Bound states of a waveguide link with two leads

← A ·
· B C
· · ↓

The lettered columns are 2 and 2 wide, and the rows, from the top, 1 and 1 high. Each arrow continues its row or column to infinity. With hard walls, bound the eigenvalues λₙ of −∇² below the continuum.

Bounds are rounded outwards (lower ones down, upper ones up).

The leads are 1 and 2 wide, so the continuum's edge is π²/4 = 2.467401. Cutting off the leads and separating these pieces, with Neumann conditions on all sides that aren't entirely wall, can only lower any level that lies below the edge:

piece | size | hard on | levels/π²
A, C | 2×1 | right, top | too high: (1/4)² + (1/2)² = 5/16
B | 2×1 | left, bottom | too high: (1/4)² + (1/2)² = 5/16

No value is below 1/4, which already rules out such a level.

Cut each lead off. A hard wall at the cut raises the levels. A Robin wall with the coefficient κ = √(t − ε), where t is that lead's threshold, can only lower any level that lies below the energy ε. With ε at the edge, finite elements (Lehmann–Goerisch from below, Ritz from above) bracket the count:

lead kept, in widths | Robin levels ≥ | hard levels ≤ | count | time
0 | 4.164 | 4.700 | 0 | 0.4 s
1/2 | 3.005 | 4.398 | 0 | 0.2 s
3/2 | 2.610 | 3.044 | 0 | 0.3 s

So no level lies below the edge.